A two-dimensional electron and a repulsive charge in a magnetic field, with a flux line: moment bounds

In effective atomic units H = ½(p + A)² + 1/r in the continuum plane, with A_φ = r + 0.5/r and no spin. Enclose E, the lowest level that goes as e^(imφ) with m = −2 and vanishes at the origin.

Bounds are rounded outwards (lower ones down, upper ones up). Gaps and percentages come from the printed numbers.

The radial potential is 1.125/r² + 1/r − 1.5 + ½r². Without the charge, the lowest radial function is g = r^(3/2) exp(−½r²), at 1. Write E = 1 − b. Then b < 0, and g as a trial gives b ≥ −0.753 > −1.

The true radial function ψ is positive, so μⱼ = ∫rʲgψ dr are moments of a positive measure. Testing the equation against rʲg gives (b + j)μⱼ₊₁ = −μⱼ + ½j(j + 3)μⱼ₋₁. From μ₀ = 1,
  μ₁ = −1/b
  μ₂ = (−μ₁ + 2μ₀)/(b + 1) = (1 + 2b)/[b(1 + b)]
  μ₃ = (−μ₂ + 5μ₁)/(b + 2) = (−6 − 7b)/[b(1 + b)(2 + b)]
  μ₄ = (−μ₃ + 9μ₂)/(b + 3) = (24 + 52b + 18b²)/[b(1 + b)(2 + b)(3 + b)]
  μ₅ = (−μ₄ + 14μ₃)/(b + 4) = (−276 − 430b − 116b²)/[b(1 + b)(2 + b)(3 + b)(4 + b)]
  μ₆ = (−μ₅ + 20μ₄)/(b + 5) = (2196 + 5070b + 2596b² + 360b³)/[b(1 + b)(2 + b)(3 + b)(4 + b)(5 + b)]

So every Hankel determinant of the moments is positive. Each is cleared of positive factors here, and solved within the interval left so far.
  μ₀μ₂ − μ₁²: −1 + 2b² > 0, so b ≤ −0.70710.
  μ₁μ₃ − μ₂²: 4 + 4b − 5b² − 4b³ > 0, so b ≥ −0.72423.
  3×3, from μ₀ to μ₄: −12 + 12b + 105b² + 56b³ − 122b⁴ − 123b⁵ − 28b⁶ > 0, so b ≤ −0.71902.
  3×3, from μ₁ to μ₅: 1152 + 4440b + 4932b² − 2166b³ − 9065b⁴ − 7366b⁵ − 2427b⁶ − 284b⁷ > 0, so b ≥ −0.71947.
  4×4, from μ₀ to μ₆: 63936 + 371232b + 610032b² − 346560b³ − 2162964b⁴ − 2163506b⁵ + 269927b⁶ + 2232036b⁷ + 2037532b⁸ + 934542b⁹ + 239901b¹⁰ + 32748b¹¹ + 1848b¹² > 0, so b ≤ −0.71930.

To illustrate, take b a little off the final result. At b = −0.73, μ₁ to μ₃ are 1.36986, 2.33384 and 3.55549, and the matrix from μ₁ has pivots 1.37 and −0.42. At b = −0.71, μ₁ to μ₄ are 1.40845, 2.03983, 3.87785 and 6.32340, and the matrix from μ₀ has pivots 1.00, 0.0561 and −16. So both are excluded.

Exact root isolation continues this, with abs(b) taken at the last upper bound:
last moment | degree in b | b ≥ | b ≤ | gap/abs(b) | seconds
μ₂ | 2 | −0.753 | −0.707 | 0.064 | <0.001
μ₃ | 3 | −0.725 | −0.707 | 0.025 | 0.001
μ₄ | 6 | −0.7243 | −0.7190 | 0.0074 | 0.003
μ₅ | 7 | −0.71947 | −0.71902 | 6.3e-4 | 0.003
μ₆ | 12 | −0.71947 | −0.71930 | 2.4e-4 | 0.006
μ₇ | 14 | −0.719321 | −0.719302 | 2.6e-5 | 0.009
μ₈ | 20 | −0.7193202 | −0.7193135 | 9.3e-6 | 0.01
μ₉ | 22 | −0.71931442 | −0.71931351 | 1.3e-6 | 0.02
μ₁₀ | 30 | −0.71931442 | −0.71931408 | 4.7e-7 | 0.04
So 1.71931408 ≤ E ≤ 1.71931442. First-order theory gives b ≈ −Γ(2)/Γ(5/2) ≈ −0.7523, which overstates the repulsion by 4.6%.